A stack of four layers of electrons

Fermions with the Coulomb interaction fill parallel planes, each with density 1/(πr_s²) and a neutralizing background in that plane, with no tunnelling. In Hartree units, we bound the ground-state energy per particle, ε, for d = 2, 3 and 10.

Layer | Height z | Charge | r_s | Flavours | Principal masses
1 | 0 | −1 | 8 | 2 | 1, 2
2 | d | −1 | 4 | 2 | 2
3 | 3d | −1 | 3 | 4 | 2, 10
4 | 5d | −1 | 4 | 2 | 1

Bounds on ε are rounded outwards (lower ones down, upper ones up). Gaps and the trial's gain come from the printed numbers.

A layer with ν flavours has kinetic energy at least t = 1/(ν m r_s²), and its Fermi sea has the exchange energy −8/(3π√ν r_s), with m the masses' geometric mean and exchange reduced by the ellipse. From above, each layer is independently a sea, a polarized sea or a crystal (a polarized determinant of Gaussians on a triangular lattice). Let x be its share of the particles.

Layer | Share x | t | Exchange | Best state | Kinetic | Potential
1 | 9/145 | 0.00552 | −0.0745 | crystal | 0.0203 | −0.1218
2 | 36/145 | 0.0156 | −0.150 | crystal | 0.0449 | −0.2358
3 | 64/145 | 0.00621 | −0.136 | crystal | 0.0577 | −0.3247
4 | 36/145 | 0.0312 | −0.150 | crystal | 0.0787 | −0.2292
So Σxt = 0.0147 and ε ≤ −0.208.

From below (Onsager, Lieb–Narnhofer), smear each charge of layer i, and its background, over a ball of radius Rᵢ, and let zᵢⱼ be the layers' distances. By Newton's theorem that can only lower repulsion. The smeared energy is positive, once the self-energies 3x/(5R) are added. A sheet's potential is −2πn|z|, so unsmearing the backgrounds costs xᵢ⟨|zᵢⱼ + h − h′| − zᵢⱼ⟩/r_s,j² for each ordered pair of layers, h and h′ being heights in their balls. Within a layer that's 18xR/(35r_s²). For hollow shells 3/5 and 18/35 become 1/2 and 2/3.

d = 2 | 1 | 2 | 3 | 4
R | 4.2 | 3.6 | 3 | 3.8
R/r_s | 0.53 | 0.90 | 1.0 | 0.95
self-energy | 0.0089 | 0.0414 | 0.0883 | 0.0392
own background | 0.0021 | 0.0287 | 0.0757 | 0.0303
The overlap 1–2 (4.2 + 3.6 > 2) costs 0.0046, 3–4 (3 + 3.8 > 4) costs 0.0020 and 2–3 (3.6 + 3 > 4) costs 0.0016. The remaining overlap 1–3 costs less than 0.0001. So ε ≥ 0.0147 − 0.1778 − 0.1368 − 0.0083, which certifies −0.309.

d = 3 | 1 | 2 | 3 | 4
R | 4.7 | 4 | 3.2 | 4.3
R/r_s | 0.59 | 1.0 | 1.1 | 1.1
self-energy | 0.0079 | 0.0372 | 0.0828 | 0.0346
own background | 0.0023 | 0.0319 | 0.0807 | 0.0343
The overlap 1–2 (4.7 + 4 > 3) costs 0.0030. The remaining overlaps 2–3 and 3–4 together cost less than 0.0001. So ε ≥ 0.0147 − 0.1625 − 0.1492 − 0.0031, which certifies −0.301.

d = 10 | 1 | 2 | 3 | 4
R | 8.3 | 4.3 | 3.2 | 4.3
R/r_s | 1.0 | 1.1 | 1.1 | 1.1
self-energy | 0.0045 | 0.0346 | 0.0828 | 0.0346
own background | 0.0041 | 0.0343 | 0.0807 | 0.0343
The overlap 1–2 costs less than 0.0001. So ε ≥ 0.0147 − 0.1565 − 0.1534 − 0.0001, which certifies −0.296.

ε ≥ | d = 2 | d = 3 | d = 10
equal shells | −0.324 (R = 2.7) | −0.316 (R = 3) | −0.315 (R = 3)
unequal shells | −0.321 | −0.313 | −0.308
unequal balls | −0.309 | −0.301 | −0.296
best gap/0.223, the trial's gain over Σxt | 45% | 42% | 39%